Exact dimer ground states of a spin-½ chain with two dimers per cell

Each cell n ∈ ℤ has spins aₙ, bₙ, cₙ and dₙ of length ½ (ħ = 1), in that order. With Tₙ = aₙ + bₙ and Uₙ = cₙ + dₙ,

H = D + λV, D = Σₙ [0.5 Tₙ² + 0.5 Uₙ²], V = Σₙ [dₙ·Tₙ₊₁ + dₙ·Tₙ + aₙ₊₁·Tₙ + bₙ·Uₙ].

Singlets on these dimers have energy 0. Bracket the range −λ₋ ≤ λ ≤ λ₊ in which no state is lower.

Bounds are rounded outwards (lower ones down, upper ones up). Percentages come from the printed bounds.

If C is a spin, or a sum of spins, outside a dimer of total spin T, and has length at most ℓ, then −r T²/2 ≤ C·T ≤ ℓ T²/2, with r = 1 for ℓ = ½ and ℓ + 1 otherwise, the triplet being the worst case. H ≥ 0 as long as each dimer's term in D pays for its terms in λV.

For λ > 0, the terms of V, grouped by dimer, obey (dₙ₋₁ + dₙ + aₙ₊₁)·Tₙ ≥ −(5/2) Tₙ²/2 and bₙ·Uₙ ≥ −Uₙ²/2, so λ₊ ≥ 2/5. H is also the sum of the translates of

0.375 T₁² + 0.125 T₂² + 0.5 U₁² + λ[d₁·T₂ + d₁·T₁ + a₂·T₁ + b₁·U₁],

which on a₁…b₂ first turns negative at |λ| = 0.6323 for total spin 0, 0.5818 for 1 and 1.1374 for 2 (and no sooner for any other), so λ₊ ≥ 0.581.

Any state with ⟨λV⟩ < 0 wins once |λ| > ⟨D⟩/|⟨V⟩|. Trial states that gained little or nothing are left out. As a product state that repeats every two cells, couple a₁ with a₂ to a singlet, so that ⟨a₁·a₂⟩ = −3/4; likewise b₁ with d₁; likewise b₂ with d₂; point c₁, c₂ up. Per cell this has ⟨D⟩ = 3/2 and ⟨V⟩ = −15/8, so λ₊ ≤ 4/5. The best state of a finite run, with singlets elsewhere, gives λ₊ ≤ 0.7315 on c₁…b₃ (total spin 1), 0.7062 on a₁…b₃ (1) and 0.6858 on c₁…b₄ (1). Matrix-product states of bond dimension χ give λ₊ ≤ 0.7388/1.0944 ≤ 0.6751 (χ = 8), 0.50487/0.75960 ≤ 0.6647 (χ = 16) and 0.50870/0.76729 ≤ 0.663 (χ = 32). The shares printed above for a₁…b₂ are rounded, so its optimized bound below is higher. Sharing each term among its copies in a cluster, equally or optimally, gives these lower bounds on λ₊:

best cluster tried of each length | equal shares | optimized | short of 0.663 by | time
a₁…b₂ | 0.526 | 0.583 | 12% | 0.02 s
a₁…c₂ | 0.526 | 0.583 | 12% | 0.04 s
a₁…d₂ | 0.558 | 0.5879 | 11% | 0.07 s
a₁…a₃ | 0.461 | 0.608 | 8.3% | 0.09 s
a₁…b₃ | 0.551 | 0.628 | 5.3% | 0.2 s
a₁…c₃ | 0.551 | 0.628 | 5.3% | 0.7 s
a₁…d₃ | 0.550 | 0.630 | 5.0% | 5 s

So 0.63 ≤ λ₊ ≤ 0.663. The lower bound comes from the row a₁…d₃, and the upper from the state with χ = 32, by separate certificates that are not printed.

For λ < 0, the terms of −V, grouped by dimer, obey −(dₙ₋₁ + dₙ + aₙ₊₁)·Tₙ ≥ −(3/2) Tₙ²/2 and −bₙ·Uₙ ≥ −(1/2) Uₙ²/2, so λ₋ ≥ 2/3. H is also the sum of the translates of

0.26 T₁² + 0.24 T₂² + 0.5 U₁² + λ[d₁·T₂ + d₁·T₁ + a₂·T₁ + b₁·U₁],

which on a₁…b₂ first turns negative at |λ| = 0.8581 for total spin 1, 0.8544 for 2 and 1.0000 for 3 (and no sooner for any other), so λ₋ ≥ 0.854.

As a product state that repeats every cell, point a₁, b₁, c₁, d₁ up. Per cell this has ⟨D⟩ = 2 and ⟨V⟩ = 2, so λ₋ ≤ 1. Matrix-product states give λ₋ ≤ 1.7964/1.8458 ≤ 0.9733 (χ = 1), 1.3336/1.5144 ≤ 0.8807 (χ = 4) and 1.2523/1.4388 ≤ 0.8704 (χ = 8). Clusters give these lower bounds on λ₋:

best cluster tried of each length | equal shares | optimized | short of 0.8704 by | time
a₁…b₂ | 0.840 | 0.854 | 1.9% | 0.04 s
a₁…c₂ | 0.840 | 0.854 | 1.9% | 0.05 s
a₁…d₂ | 0.844 | 0.856 | 1.7% | 0.07 s
a₁…a₃ | 0.731 | 0.858 | 1.4% | 0.1 s
a₁…b₃ | 0.802 | 0.8630 | 0.85% | 0.3 s
a₁…c₃ | 0.802 | 0.8630 | 0.85% | 1 s
a₁…d₃ | 0.8239 | 0.8640 | 0.74% | 5 s

So 0.864 ≤ λ₋ ≤ 0.8704. The lower bound comes from the row a₁…d₃, and the upper from the state with χ = 8, by separate certificates that are not printed.